H₄³⁺ as a long rectangle, lowest π state: a lower bound from the local energy, built term by term

An electron moves around these fixed nuclei, with positions (x, y, z) in bohr:
  1: charge 1 at (7, 3.5, 0)
  2: charge 1 at (7, −3.5, 0)
  3: charge 1 at (−7, 3.5, 0)
  4: charge 1 at (−7, −3.5, 0)
E is the lowest level that is odd in z. In atomic units, without the constant repulsion between the nuclei, H = −∇²/2 + V, where V is the sum over the nuclei of −(charge)/(distance from the nucleus). The lowest such state is χ = z times a positive function, as it has no nodes beyond those that its symmetry forces. Since ∇²χ = 0, ∇²(χf) = χΔf, where Δf = ∇²f + 2∇χ·∇f/χ.
A variational calculation with many Gaussians gives E ≈ −0.4170 (computed). The task is to prove a lower bound without a basis set.

Terms that are alike share a coefficient, and are written as sums:
  Σ is over all the nuclei
  Σ_K is over the pairs (1, 2) and (3, 4), 7.0 apart
  Σ_L is over the pairs (1, 3) and (2, 4), 14 apart
  Σ_M is over the pairs (1, 4) and (2, 3), 16 apart
Inside a sum, a is the electron's distance from the first nucleus and b from the second. So |∇a| = 1 and Δa = 4/a, and c = ∇a·∇b is the cosine of the angle between the directions to the two nuclei. Also r² = x² + y² + z².

The local energy of φ = χ exp(−S) is
  W = Hφ/φ = V + ΔS/2 − |∇S|²/2.
For any state ψ of this symmetry, integration by parts gives ⟨ψ|H − W|ψ⟩ = ∫|∇ψ − ψ∇φ/φ|²/2 ≥ 0, so E ≥ inf W (Barta's inequality). Here S must be finite inside the region. It may have cusps, but no kink across a surface, which would add a delta function to W. W is concave in the coefficients of S, so optimizing them is a convex problem with one constraint for each configuration, and only a few constraints are active. Adding a multiple of f to S changes W at the rate Δf/2 − ∇S·∇f. It can raise the best bound by at most its coefficient times the sum of these rates, weighted by the active constraints' Lagrange multipliers. Limits are for ε → 0⁺. Where W diverges, the constraint is that its leading coefficient is not negative, and the rates are those of that coefficient. The rates use the printed coefficients. Multipliers and optimized values are only computed. The multipliers add up to 1, apart from those where W diverges, and negligible ones are left out. “Proved” means that W ≥ the bound was verified for all configurations by interval arithmetic on boxes, with 1/r as a coordinate far away, and with each pole bounded through its coefficient. Proved bounds are rounded down, and the gaps and their percentages come from the bounds and E as printed.

Start with S = α Σ(a), a product of orbitals on all the nuclei. W's poles at the nuclei must not be negative, so α ≥ 1/2. But far away all the ∇a are parallel, so |∇S|² tends to at least 4, and the best bound is only −2. S needs each cusp only near its own nucleus.

Each new term comes from a scan of simple ones, with additive constants sized from the variational calculation. Every candidate in turn is added, with all the coefficients roughly optimized, and one is picked by how close its bound comes to the computed E, with a penalty for a long formula. The other candidates shown are sampled afterwards, favouring those that gain, but leaving out any that beat it or nearly tie. Pairs of the candidates shown are tried too, though some may be skipped. A pair is kept only if it looks clearly better than those tried that include the term picked and have no tiny coefficient. The search also tries dropping a term that it added earlier, or changing any additive constant in it. These tries are reported only when they are adopted.

Round 1. About 110 candidates are tried for a term βf, including these:
  f = ln(Σ(exp(−0.25a))), for which, with m for the sum, ∇m = Σ((−0.25 exp(−0.25a))∇a), Δm = Σ((0.0625 − 1/a) exp(−0.25a)) and Δf = Δm/m − |∇m|²/m².
  f = ln(Σ(exp(−0.4a))), for which, with m for the sum, ∇m = Σ((−0.4 exp(−0.4a))∇a), Δm = Σ((0.16 − 1.6/a) exp(−0.4a)) and Δf = Δm/m − |∇m|²/m².
  f = Σ_K((a − b)⁴), Δf = Σ_K(16(a − b)³/a − 16(a − b)³/b + 24(1 − c)(a − b)²).
  f = Σ_K((a − b)²), Δf = Σ_K(20 − 8a/b − 8b/a − 4c).
  f = ln(Σ(exp(−0.6a))), for which, with m for the sum, ∇m = Σ((−0.6 exp(−0.6a))∇a), Δm = Σ((0.36 − 2.4/a) exp(−0.6a)) and Δf = Δm/m − |∇m|²/m².
With all the coefficients optimized again:
  f | best β | bound
  ln(Σ(exp(−0.25a))) | −2.5 | −0.428
  ln(Σ(exp(−0.4a))) | −1.5 | −0.448
  Σ_K((a − b)⁴) | −0.00036 | −0.833
  Σ_K((a − b)²) | −0.025 | −0.717
  ln(Σ(exp(−0.6a))) | −1.1 | −0.491
Keep ln(Σ(exp(−0.25a))), so that S = α Σ(a) + β ln(Σ(exp(−0.25a))).
With β = −2.5 and α = 0.025, E ≥ −0.4284 is proved, which leaves a gap of 0.011 to the computed E.
At the optimum, the active constraints are:
  (1) (6.18, 0, 3.54), 5.0 from nuclei 1 and 2: multiplier 0.83
  (2) (9.8, 2.8, 0), 2.9 from nucleus 1: multiplier 0.17

Round 2. About 110 candidates are tried for a term γf, including these:
  f = Σ(1/(20 + a²)), Δf = Σ(8a²/(20 + a²)³ − 10/(20 + a²)²).
  f = Σ(√(50 + a²)), Δf = Σ(5/√(50 + a²) − a²/((50 + a²)√(50 + a²))).
  f = Σ_M(ln(20 + (a − b)²)), Δf = Σ_M(8(a − b)/(a(20 + (a − b)²)) − 8(a − b)/(b(20 + (a − b)²)) + 4(1 − c)/(20 + (a − b)²) + 8(a − b)²(c − 1)/(20 + (a − b)²)²).
  f = Σ(√(5 + a²)), Δf = Σ(5/√(5 + a²) − a²/((5 + a²)√(5 + a²))).
  f = Σ_L(1/(50 + ab)), Δf = Σ_L(−4a/(b(50 + ab)²) − 4b/(a(50 + ab)²) − 2c/(50 + ab)² + 2a²/(50 + ab)³ + 2b²/(50 + ab)³ + 4abc/(50 + ab)³).
  f = Σ_L((a − b)²/(a + b)²), Δf = Σ_L(8(a − b)/(a(a + b)²) − 8(a − b)/(b(a + b)²) + 4(1 − c)/(a + b)² − 8(a − b)²/(a(a + b)³) − 8(a − b)²/(b(a + b)³) + 12(1 + c)(a − b)²/(a + b)⁴).
One more from the sample is left out, because its weighted sum of rates is unreliable.
With all the coefficients optimized again:
  f | rates at (1), (2) | weighted sum | best γ | bound
  Σ(1/(20 + a²)) | 0.00056, 0.00011 | 0.00048 | 5.6 | −0.4253
  Σ(√(50 + a²)) | 0.22, −0.75 | 0.055 | 0.092 | −0.4248
  Σ_M(ln(20 + (a − b)²)) | −0.045, −0.16 | −0.065 | −0.061 | −0.4249
  Σ(√(5 + a²)) | 0.22, −0.79 | 0.048 | 0.044 | −0.4272
  Σ_L(1/(50 + ab)) | 0.000097, 0.00042 | 0.00015 | 9.8 | −0.4266
  Σ_L((a − b)²/(a + b)²) | 0.0080, −0.015 | 0.0041 | 0.29 | −0.4276
Keep Σ(√(50 + a²)), so that S = α Σ(a) + β ln(Σ(exp(−0.25a))) + γ Σ(√(50 + a²)).
With γ = 0.09, β = −2.8 and α = −0.057, E ≥ −0.4251 is proved, which leaves a gap of 0.0081.
At the optimum, the active constraints are:
  (1) (5.5, 0, 2), 4.3 from nuclei 1 and 2: multiplier 0.43
  (2) (7.1, 0, 5.5), 6.5 from nuclei 1 and 2: multiplier 0.37
  (3) (9.8, 2.2, 0), 3.1 from nucleus 1: multiplier 0.2

Round 3. About 100 candidates are tried for a term δf, including these:
  f = Σ_M(ab/(a + b)), Δf = Σ_M(4a/(b(a + b)) + 4b/(a(a + b)) + 2c/(a + b) − 2a(3 + c)/(a + b)² − 2b(3 + c)/(a + b)² + 4ab(1 + c)/(a + b)³).
  f = x²/√(5 + r²), Δf = −9x²/((5 + r²)√(5 + r²)) + 3r²x²/((5 + r²)²√(5 + r²)) + 2/√(5 + r²).
  f = Σ_L((a − b)⁴), Δf = Σ_L(16(a − b)³/a − 16(a − b)³/b + 24(1 − c)(a − b)²).
  f = Σ_M((a − b)²), Δf = Σ_M(20 − 8a/b − 8b/a − 4c).
  f = x²/√(20 + r²), Δf = −9x²/((20 + r²)√(20 + r²)) + 3r²x²/((20 + r²)²√(20 + r²)) + 2/√(20 + r²).
  f = x²y²/(50 + r²)³, Δf = 2x²/(50 + r²)³ + 2y²/(50 + r²)³ − 78x²y²/(50 + r²)⁴ + 48r²x²y²/(50 + r²)⁵.
  f = Σ_M(ln(a² + b²)), Δf = Σ_M(20/(a² + b²) − 4a²/(a² + b²)² − 4b²/(a² + b²)² − 8abc/(a² + b²)²).
With all the coefficients optimized again:
  f | rates at (1), (2), (3) | weighted sum | best δ | bound
  Σ_M(ab/(a + b)) | 0.26, −0.26, 0.033 | 0.022 | 0.017 | −0.4246
  x²/√(5 + r²) | −0.046, −0.0096, −0.77 | −0.18 | −0.010 | −0.4238
  Σ_L((a − b)⁴) | 1500, 1100, −8400 | −630 | −0.00000037 | −0.4247
  Σ_M((a − b)²) | 3.0, 3.4, −25 | −2.5 | −0.00055 | −0.4239
  x²/√(20 + r²) | 0.025, −0.028, −0.76 | −0.15 | −0.012 | −0.4237
  x²y²/(50 + r²)³ | 0.000051, 0.000023, 0.000022 | 0.000035 | 120 | −0.4211
  Σ_M(ln(a² + b²)) | 0.089, −0.059, −0.093 | −0.0022 | no gain (meaning under about 1% of what is left to gain)
Keep x²y²/(50 + r²)³, so that S = α Σ(a) + β ln(Σ(exp(−0.25a))) + γ Σ(√(50 + a²)) + δx²y²/(50 + r²)³.
With δ = 120, γ = 0.094, β = −2.83 and α = −0.064, E ≥ −0.4214 is proved, which leaves a gap of 0.0044.
At the optimum, the active constraints are:
  (1) (4.3, 1.5, 0), 3.4 from nucleus 1: multiplier 0.28
  (2) (6.6, 0, 6.3), 7.2 from nuclei 1 and 2: multiplier 0.26
  (3) (9.5, 4.7, 0), 2.8 from nucleus 1: multiplier 0.26
  (4) (5.1, 1.6, 2.7), 3.8 from nucleus 1: multiplier 0.16
  (5) (5, 0, 0), 4.0 from nuclei 1 and 2: multiplier 0.04

Round 4. About 100 candidates are tried for a term ηf, including these:
  f = ln(Σ(1/(10 + a)⁴)), for which, with m for the sum, ∇m = Σ((−4/(10 + a)⁵)∇a), Δm = Σ(20/(10 + a)⁶ − 16/(a(10 + a)⁵)) and Δf = Δm/m − |∇m|²/m².
  f = Σ_M(ln(20 + (a − b)²)).
  f = Σ_K(ln(a² + b²)), Δf = Σ_K(20/(a² + b²) − 4a²/(a² + b²)² − 4b²/(a² + b²)² − 8abc/(a² + b²)²).
  f = Σ_M(ln(a² + b²)).
  f = ln(Σ(1/(2 + a)⁴)), for which, with m for the sum, ∇m = Σ((−4/(2 + a)⁵)∇a), Δm = Σ(20/(2 + a)⁶ − 16/(a(2 + a)⁵)) and Δf = Δm/m − |∇m|²/m².
  f = Σ_K(ln(50 + (a − b)²)), Δf = Σ_K(8(a − b)/(a(50 + (a − b)²)) − 8(a − b)/(b(50 + (a − b)²)) + 4(1 − c)/(50 + (a − b)²) + 8(a − b)²(c − 1)/(50 + (a − b)²)²).
  f = ln(Σ(1/(30 + a²))), for which, with m for the sum, ∇m = Σ((−2a/(30 + a²)²)∇a), Δm = Σ(8a²/(30 + a²)³ − 10/(30 + a²)²) and Δf = Δm/m − |∇m|²/m².
With all the coefficients optimized again:
  f | rates at (1), (2), (3), (4), (5) | weighted sum | best η | bound
  ln(Σ(1/(10 + a)⁴)) | −0.055, 0.067, 0.023, −0.013, −0.066 | 0.0033 | 0.054 | −0.4210
  Σ_M(ln(20 + (a − b)²)) | 0.018, 0.0036, −0.11, −0.0028, −0.065 | −0.026 | −0.045 | −0.4204
  Σ_K(ln(a² + b²)) | 0.187, −0.106, −0.135, 0.0736, 0.280 | 0.013 | 0.011 | −0.4211
  Σ_M(ln(a² + b²)) | 0.168, −0.0655, −0.125, 0.0738, 0.146 | 0.015 | 0.027 | −0.4210
  ln(Σ(1/(2 + a)⁴)) | −0.098, 0.15, 0.070, 0.0067, −0.042 | 0.029 | 0.0068 | −0.4210
  Σ_K(ln(50 + (a − b)²)) | 0.026, 0.023, −0.051, 0.025, 0.067 | 0.0067 | 0.085 | −0.4208
  ln(Σ(1/(30 + a²))) | −0.046, 0.046, 0.0090, −0.019, −0.057 | −0.0039 | −0.062 | −0.4210
Keep Σ_M(ln(20 + (a − b)²)), so that S = α Σ(a) + β ln(Σ(exp(−0.25a))) + γ Σ(√(50 + a²)) + δx²y²/(50 + r²)³ + η Σ_M(ln(20 + (a − b)²)).
With η = −0.04, δ = 80, γ = 0.094, β = −2.747 and α = −0.0594, E ≥ −0.4205 is proved, which leaves a gap of 0.0035.
At the optimum, the active constraints are:
  (1) (5.6, 0, 5.6), 6.8 from nuclei 1 and 2: multiplier 0.52
  (2) (3.9, 1.5, 0), 3.7 from nucleus 1: multiplier 0.28
  (3) (8.6, 4.3, 0), 1.8 from nucleus 1: multiplier 0.19
  (4) (0, 0, 0), 7.8 from nuclei 1, 2, 3 and 4: multiplier 0.01

Round 5. About 100 candidates are tried for a term ζf, including these:
  f = Σ(1/(20 + a²)).
  f = y²/(20 + r²), Δf = 2/(20 + r²) − 18y²/(20 + r²)² + 8r²y²/(20 + r²)³.
  f = Σ_M(ab/(a + b)).
  f = x²y²/(20 + r²)², Δf = 2x²/(20 + r²)² + 2y²/(20 + r²)² − 52x²y²/(20 + r²)³ + 24r²x²y²/(20 + r²)⁴.
  f = ln(Σ(1/(10 + a²))), for which, with m for the sum, ∇m = Σ((−2a/(10 + a²)²)∇a), Δm = Σ(8a²/(10 + a²)³ − 10/(10 + a²)²) and Δf = Δm/m − |∇m|²/m².
With all the coefficients optimized again:
  f | rates at (1), (2), (3), (4) | weighted sum | best ζ | bound
  Σ(1/(20 + a²)) | 0.00212, −0.00227, −0.00259, −0.00120 | −0.000037 | no gain
  y²/(20 + r²) | 0.012, 0.010, −0.011, 0.050 | 0.0075 | 0.11 | −0.4198
  Σ_M(ab/(a + b)) | −0.23, 0.22, 0.16, 0.13 | −0.026 | −0.034 | −0.4199
  x²y²/(20 + r²)² | 0.0046, −0.00064, −0.017, 0 | −0.0010 | −0.37 | −0.4202
  ln(Σ(1/(10 + a²))) | 0.056, −0.042, −0.11, −0.022 | −0.0038 | −0.023 | −0.4203
Keep y²/(20 + r²), so that S = α Σ(a) + β ln(Σ(exp(−0.25a))) + γ Σ(√(50 + a²)) + δx²y²/(50 + r²)³ + η Σ_M(ln(20 + (a − b)²)) + ζy²/(20 + r²).
With ζ = 0.11, η = −0.05, δ = 27, γ = 0.093, β = −2.716 and α = −0.0569, E ≥ −0.4199 is proved, which leaves a gap of 0.0029.

In all, S = −0.0569 Σ(a) − 2.716 ln(Σ(exp(−0.25a))) + 0.093 Σ(√(50 + a²)) + 27x²y²/(50 + r²)³ − 0.05 Σ_M(ln(20 + (a − b)²)) + 0.11y²/(20 + r²)
gives E ≥ −0.4199. The gap is 0.70% of the binding energy, −E.